Exactly solvable pieces for the SU(3) Heisenberg model on the doubled simple cubic lattice, J = (1, 1/2)

SU(3) spins, each with three colours, sit on the infinite doubled simple cubic lattice (two copies, or layers, joined site by site). Its 3D cell has two sites (A1, A2), and A1(1,0,0) is A1 shifted by (1,0,0) cells. Each cell's seven bonds form two symmetry classes:
class 1, J₁ = 1: A1–A1(1,0,0), A1–A1(0,1,0), A1–A1(0,0,1), A2–A2(1,0,0), A2–A2(0,1,0), A2–A2(0,0,1) (in a layer, making separate nets)
class 2, J₂ = 1/2: A1–A2 (rungs, making dimers)
H = Σ J Pᵢⱼ counts each bond once, and Pᵢⱼ swaps two sites' colours. Bound the ground-state energy per site, e.

Decimal bounds are rounded outwards (lower ones down, upper ones up). Gaps and percentages come from the printed numbers.

Let pₖ be the mean of ⟨P⟩ over class k. The classes have 3 and 1/2 bonds per site, so e = 3p₁ + (1/4)p₂. An operator inequality on a small piece, averaged over its symmetry copies, constrains p₁ and p₂ in any state. Minimizing e under such constraints gives a lower bound. A piece's sites are numbered as listed. The sum C of all swaps within a set equals Σ (column − row) over the boxes of its Young diagram, which has at most three rows, and subsets' diagrams combine by the Littlewood–Richardson rule. Diagrams are given by row lengths, in the order of the C terms.

Single bonds allow −1 ≤ p₁, p₂ ≤ 1, so e ≥ −13/4, with the optimum p = (−1, −1).

Stars.
(a) On the six-arm star {A1, A1(1,0,0), A1(−1,0,0), A1(0,1,0), A1(0,−1,0), A1(0,0,1), A1(0,0,−1)}, P₁₂+P₁₃+P₁₄+P₁₅+P₁₆+P₁₇ = C(1…7) − C(2…7) has minimum −2, at [3,3,1] [3,3] (C = 1, 3), [4,2,1] [4,2] (C = 3, 5) and [5,1,1] [5,1] (C = 7, 9), and next −1. Its six bonds of class 1 give 6p₁ ≥ −2, which the last optimum's −6 violates.
(b) On the seven-arm star {A1, A2, A1(1,0,0), A1(−1,0,0), A1(0,1,0), A1(0,−1,0), A1(0,0,1), A1(0,0,−1)}, P₁₂+P₁₃+P₁₄+P₁₅+P₁₆+P₁₇+P₁₈ = C(1…8) − C(2…8) has minimum −2, at [4,3,1] [4,3] (C = 4, 6), [5,2,1] [5,2] (C = 7, 9) and [6,1,1] [6,1] (C = 12, 14), and next −1. Its bonds 1–3, 1–4, 1–5, 1–6, 1–7, 1–8 (class 1) and 1–2 (class 2) give 6p₁ + p₂ ≥ −2, which the last optimum's −7 violates.
By (a) and (b), e = (1/4)(6p₁) + (1/4)(6p₁ + p₂) ≥ −1/2 − 1/2 = −1, now at p = (−1/3, 0).

Complete multipartite pieces.
(c) On the square {A1, A2(1,0,0), A2, A1(1,0,0)} (opposite corners first), P₁₃+P₁₄+P₂₃+P₂₄ = C(1…4) − C(3,4) − C(1,2) has minimum −2, at [2,1,1] [2] [1,1] (C = −2, 1, −1) and [2,2] [2] [2] (C = 0, 1, 1), up to swapping like groups of sites, and next 0, for example at [2,1,1] [1,1] [1,1] (C = −2, −1, −1). Its bonds 1–4, 2–3 (class 1) and 1–3, 2–4 (class 2) give 2p₁ + 2p₂ ≥ −2, which the last optimum's −2/3 satisfies.
They gain nothing, as p = (−1/3, 0) still satisfies both inequalities kept for these pieces. The other is 4p₁ ≥ −2, from equal weights on the square {A1, A1(1,1,0), A1(1,0,0), A1(0,1,0)} (opposite corners first).

Trial states give upper bounds.
A group of n sites, antisymmetrized in n colours, has P = −1 inside. Between groups of n and m sites with s colours in common, ⟨P⟩ = s/(nm).
Colour {A1} with 1, {A2, A2(0,0,1)} with 2,3, {A1(0,0,1), A1(0,0,2)} with 2,3 and {A2(0,0,2)} with 1, and repeat by (1,1,−1), (1,0,1) and (0,1,1). Then p₁ = (2 × (−1) + 12 × 0 + 4 × 1/2)/18 = 0 and p₂ = (2 × 0 + 1/2)/3 = 1/6, so e ≤ 1/24 < 0.0417.
Colour {A1, A1(0,0,1), A1(0,0,−1)} with 1,2,3 and {A2, A2(0,0,1), A2(0,0,−1)} with 1,2,3, and repeat by (1,0,0), (0,1,0) and (0,0,3). Then p₁ = (4 × (−1) + 14 × 1/3)/18 = 1/27 and p₂ = 1/3, so e ≤ 7/36 < 0.1945.
Random colours have e = 13/12, and the first state gains 25/24 on that.

Each row keeps the pieces above it, except in the last column. Gaps run from the exact fractions above to the 1/24 of the first state, relative to that gain.
pieces added | inequalities kept for these pieces (the strongest for each left side) | e ≥ | gap | e ≥ from these and single bonds
single bonds | 4 | −3.2500 | 316% | −3.2500
stars | 5 | −1.0000 | 100% | −1.0000
complete multipartite pieces | 2 | −1.0000 | 100% | −1.6250
The last column also rests on:
  for complete multipartite pieces, e = (1/8)(2p₁ + 2p₂) + (11/16)(4p₁) ≥ −1/4 − 11/8 = −13/8
Of the inequalities kept in all rows together, three aren't printed above, as no bound in the table needs them.

So −1.0000 ≤ e ≤ 0.0417. The first state leaves slack 2 in (a) and 13/6 in (b). Multiplied by 1/4 and 1/4, that is 48% and 52% of the gap of 25/24. With e ≤ 1/24, single bonds and the lettered inequalities force −0.334 ≤ p₁ ≤ 0.098.

Varying J₂ alone needs no new inequality. The bound is then a broken line:
J₂ | optimal p | e ≥
0 to 1 | (−1/3, 0) | −1
1 to 2 | (−1/5, −4/5) | −3/5 − (2/5)J₂